Local energies for two electrons on a triangle with a tail

The bonds ⟨ij⟩ are 1–2, 1–3, 2–3, 3–4. An up and a down electron hop with amplitude −t, and have energy U on the same site and V on bonded sites. Enclose the lowest eigenvalue E₀ for
  (a) t = 3 on 1–2, 1 on 3–4 and 2 elsewhere; U = −4; V = 2
  (b) t = 1; U = 3; V = 1
  (c) t = 2; U = 12; V = 3

Bounds are rounded outwards (lower ones down, upper ones up). Percentages come from the rounded numbers as printed.

(a) Let ψ depend on the particles' sites, in the order named. No off-diagonal element is positive, so by Perron–Frobenius some ground state is nonnegative and has every symmetry. Up to the site permutation (1 2), and exchanging the electrons, the amplitudes (with their weights) are ψ₁ on [1,1] (2), ψ₂ on [1,2] (2), ψ₃ on [1,3] (4), ψ₄ on [1,4] (4), ψ₅ on [3,3] (1), ψ₆ on [3,4] (2), ψ₇ on [4,4] (1). The weight w counts the configurations that share an amplitude. H is symmetric for the squared norm Σ wψ², and ⟨H⟩ = Σ wψ(Hψ)/Σ wψ². On the amplitudes, H acts as
  (Hψ)₁ = −4ψ₁ − 6ψ₂ − 4ψ₃
  (Hψ)₂ = −6ψ₁ + 2ψ₂ − 4ψ₃
  (Hψ)₃ = −2ψ₁ − 2ψ₂ − ψ₃ − ψ₄ − 2ψ₅
  (Hψ)₄ = −ψ₃ − 3ψ₄ − 2ψ₆
  (Hψ)₅ = −8ψ₃ − 4ψ₅ − 2ψ₆
  (Hψ)₆ = −4ψ₄ − ψ₅ + 2ψ₆ − ψ₇
  (Hψ)₇ = −2ψ₆ − 4ψ₇
The row sums are −14, −8, −8, −6, −14, −4, −6, so E₀ ≥ −14 (Gershgorin).

For any positive ψ, the lowest level is a weighted average of the entry-by-entry ratios Hψ/ψ, as the overlap of ψ with that nonnegative ground state shows. So the least ratio is a lower bound (Barta), while ⟨H⟩ is an upper bound. ψ = (6, 4, 3, 1, 4, 1, 1) gives Hψ = (−60, −40, −32, −8, −42, −7, −6), with ratios of about −10, −10, −10.67, −8, −10.5, −7, −6. The least gives E₀ ≥ −32/3 ≥ −10.6667, and ⟨H⟩ = (−720 − 320 − 384 − 32 − 168 − 14 − 6)/(72 + 32 + 36 + 4 + 16 + 2 + 1) = −1644/163 ≤ −10.0858.

ψ = (15, 10, 8, 2, 11, 2, 1) gives Hψ = (−152, −102, −82, −18, −112, −16, −8), with ratios of about −10.13, −10.2, −10.25, −9, −10.18, −8, −8. The least gives E₀ ≥ −41/4 = −10.25, and ⟨H⟩ = (−4560 − 2040 − 2624 − 144 − 1232 − 64 − 8)/(450 + 200 + 256 + 16 + 121 + 8 + 1) = −2668/263 ≤ −10.1444.

ψ = (82, 55, 44, 9, 60, 9, 3) gives Hψ = (−834, −558, −447, −89, −610, −81, −30), with ratios of about −10.17, −10.15, −10.16, −9.89, −10.17, −9, −10. The least gives E₀ ≥ −417/41 ≥ −10.1708, and ⟨H⟩ = (−136776 − 61380 − 78672 − 3204 − 36600 − 1458 − 90)/(13448 + 6050 + 7744 + 324 + 3600 + 162 + 9) ≤ −10.1534.

Hence −10.1708 ≤ E₀ ≤ −10.1534, a gap of 0.28% of the trial energy's depth below the best unsymmetrized configuration (at −4). Numerically (uncertified) E₀ ≈ −10.1545, so the lower bound has 94% of the slack.

(b) Now
  (Hψ)₁ = 3ψ₁ − 2ψ₂ − 2ψ₃
  (Hψ)₂ = −2ψ₁ + ψ₂ − 2ψ₃
  (Hψ)₃ = −ψ₁ − ψ₂ − ψ₄ − ψ₅
  (Hψ)₄ = −ψ₃ − ψ₄ − ψ₆
  (Hψ)₅ = −4ψ₃ + 3ψ₅ − 2ψ₆
  (Hψ)₆ = −2ψ₄ − ψ₅ + ψ₆ − ψ₇
  (Hψ)₇ = −2ψ₆ + 3ψ₇
The row sums are −1, −3, −4, −3, −3, −3, 1, so E₀ ≥ −4.

ψ = (3, 4, 5, 4, 5, 4, 2) gives Hψ = (−9, −12, −16, −13, −13, −11, −2), with ratios −3, −3, −3.2, −3.25, −2.6, −2.75, −1. The least gives E₀ ≥ −13/4 = −3.25, and ⟨H⟩ = (−54 − 96 − 320 − 208 − 65 − 88 − 4)/(18 + 32 + 100 + 64 + 25 + 32 + 4) = −167/55 ≤ −3.0363.

ψ = (6, 8, 10, 8, 9, 7, 3) gives Hψ = (−18, −24, −31, −25, −27, −21, −5), with ratios of about −3, −3, −3.1, −3.125, −3, −3, −1.67. The least gives E₀ ≥ −25/8 = −3.125, and ⟨H⟩ = (−216 − 384 − 1240 − 800 − 243 − 294 − 15)/(72 + 128 + 400 + 256 + 81 + 98 + 9) = −266/87 ≤ −3.0574.

ψ = (52, 69, 88, 71, 78, 59, 20) gives Hψ = (−158, −211, −270, −218, −236, −181, −58), with ratios of about −3.04, −3.06, −3.07, −3.07, −3.03, −3.07, −2.9. The least gives E₀ ≥ −218/71 ≥ −3.0705, and ⟨H⟩ = (−16432 − 29118 − 95040 − 61912 − 18408 − 21358 − 1160)/(5408 + 9522 + 30976 + 20164 + 6084 + 6962 + 400) ≤ −3.0613.

Hence −3.0705 ≤ E₀ ≤ −3.0613, a gap of 0.30% of the trial energy's depth below the best unsymmetrized configuration (at 0). Numerically E₀ ≈ −3.06143, so the lower bound has 99% of the slack.

(c) Now
  (Hψ)₁ = 12ψ₁ − 4ψ₂ − 4ψ₃
  (Hψ)₂ = −4ψ₁ + 3ψ₂ − 4ψ₃
  (Hψ)₃ = −2ψ₁ − 2ψ₂ + ψ₃ − 2ψ₄ − 2ψ₅
  (Hψ)₄ = −2ψ₃ − 2ψ₄ − 2ψ₆
  (Hψ)₅ = −8ψ₃ + 12ψ₅ − 4ψ₆
  (Hψ)₆ = −4ψ₄ − 2ψ₅ + 3ψ₆ − 2ψ₇
  (Hψ)₇ = −4ψ₆ + 12ψ₇
The row sums are 4, −5, −7, −6, 0, −5, 8, so E₀ ≥ −7.

ψ = (2, 3, 4, 4, 3, 3, 1) gives Hψ = (−4, −15, −20, −22, −8, −15, 0), with ratios of about −2, −5, −5, −5.5, −2.67, −5, 0. The least gives E₀ ≥ −11/2 = −5.5, and ⟨H⟩ = (−16 − 90 − 320 − 352 − 24 − 90)/(8 + 18 + 64 + 64 + 9 + 18 + 1) = −446/91 ≤ −4.9010.

ψ = (7, 12, 17, 20, 12, 14, 4) gives Hψ = (−32, −60, −85, −102, −48, −70, −8), with ratios of about −4.57, −5, −5, −5.1, −4, −5, −2. The least gives E₀ ≥ −51/10 = −5.1, and ⟨H⟩ = (−448 − 1440 − 5780 − 8160 − 576 − 1960 − 32)/(98 + 288 + 1156 + 1600 + 144 + 392 + 16) = −9198/1847 ≤ −4.9799.

ψ = (12, 21, 30, 37, 20, 25, 6) gives Hψ = (−60, −105, −150, −184, −100, −125, −28), with ratios of about −5, −5, −5, −4.97, −5, −5, −4.67. The least gives E₀ ≥ −5, and ⟨H⟩ = (−1440 − 4410 − 18000 − 27232 − 2000 − 6250 − 168)/(288 + 882 + 3600 + 5476 + 400 + 1250 + 36) ≤ −4.9865.

Hence −5 ≤ E₀ ≤ −4.9865, a gap of 0.27% of the trial energy's depth below the best unsymmetrized configuration (at 0). Numerically E₀ ≈ −4.9867, so the lower bound has 99% of the slack.